A strict-correlation bound on the ground state of three dipoles hopping on 6 sites in a row

A finite lattice model has three spin-polarized fermionic dipoles, at most one per site. The sites are at A 0, B 1, C 2, D 3, E 4, F 5. The dipolar pair energy 216/r³ is rounded to w = 216, 27, 8, 3, 2 at distances r = 1, 2, 3, 4, 5. A uniform field, adding 22 per unit of the first coordinate, gives the rounded site energies v = A 0, B 22, C 44, D 66, E 88, F 110. With n_i counting the particles on site i, the Hamiltonian is Ĥ = T + Σ v_i n_i + W, where W is the total repulsion and T hops with amplitude −t = −30 along the bonds AB, BC, CD, DE, EF. E₀ is its lowest eigenvalue.

Bounds are rounded outwards (lower ones down, upper ones up). Gaps come from the printed numbers.

The pair energies are
    B   C   D   E   F
A 216  27   8   3   2
B     216  27   8   3
C         216  27   8
D             216  27
E                 216

Upper bounds. Without hopping, the best configuration (list of occupied sites) is ACE, with repulsion 27 + 3 + 27 = 57 and site energy 132, so E₀ ≤ 189. A trial vector from diagonalizing 20 states gives E₀ ≤ 136.55, with ⟨n⟩ = A 0.96, B 0.06, C 0.80, D 0.18, E 0.40, F 0.60. Gaps are relative to the 52.45 that hopping gains.

Lower bounds. For any potential u, Ĥ = (T + Σ (v_i + u_i) n_i) + (W − Σ u_i n_i). The first part describes free fermions, and is at least the sum of its lowest filled levels, which are rounded down here. The second is classical, and is at least its minimum over the 20 configurations.
1. Take u = 0. The filled levels sum to −26.70 + 11.69 + 41.42 = 26.41. The classical minimum is 37, at ACF (tied with ADF). So E₀ ≥ 63.41 (gap 139%).
2. Take u = −v, which leaves bare hopping. The filled levels sum to −54.06 − 37.41 − 13.36 = −104.83. The classical minimum is 57 + 132 = 189, at ACE. So E₀ ≥ 84.17 (gap 99.87%).
3. Take the mean field of the trial occupations, Σ_{j≠i} w_ij ⟨n_j⟩, rounded and shifted: u = (0, 352, 55, 247, 155, 62). The filled levels sum to −2.46 + 91.72 + 160.34 = 249.60. The classical minimum is 57 − 661 = −604, at BDF. So E₀ ≥ −354.40 (gap 936%).
4. Maximize over u, which is Kohn–Sham theory with the strictly correlated functional, and round: u = (118, 138, 63, 63, 20, 0). The filled levels sum to 63.93 + 83.22 + 106.65 = 253.80. The classical minimum is 57 − 201 = −144, at ACE (tied with ACF, ADF and BDF). So E₀ ≥ 109.80 (gap 51%).

Before u is rounded, mixtures of the free ground states and of the classical minima share one density, A 0.75, B 0.25, C 0.65, D 0.35, E 0.53, F 0.47 (uncertified). The determinant of the filled levels is itself a trial state, with energy at most 187.7. The gap of 26.75 has two sources: the trial vector lies 17.07 above step 4's sum of levels and 9.68 above its classical minimum. Eight of the vector's likeliest configurations are
configuration | repulsion W | Σu | W − Σu above its minimum | probability
ACF | 27 + 2 + 8 = 37 | 181 | 0 | 0.418
ACE | 27 + 3 + 27 = 57 | 201 | 0 | 0.360
ADF | 8 + 2 + 27 = 37 | 181 | 0 | 0.138
BDF | 27 + 3 + 27 = 57 | 201 | 0 | 0.018
ADE | 8 + 3 + 216 = 227 | 201 | 170 | 0.015
ABE | 216 + 3 + 8 = 227 | 276 | 95 | 0.012
ABF | 216 + 2 + 3 = 221 | 256 | 109 | 0.011
BCF | 216 + 3 + 8 = 227 | 201 | 170 | 0.0095

Changing the hopping, with u optimized anew and each gap relative to that hopping's gain:
t | E₀ ≥, with u = 0 | E₀ ≥, best u | E₀ ≤ | gap
5 | 101.8 | 182.16 | 184.08 | 39%
15 | 92.7 | 156.79 | 168.13 | 54%
30 | 63.4 | 109.80 | 136.55 | 51%
50 | 6.6 | 42.69 | 85.39 | 41%
100 | −157.7 | −129.75 | −64.64 | 26%
300 | −849.7 | −826.98 | −737.26 | 9.7%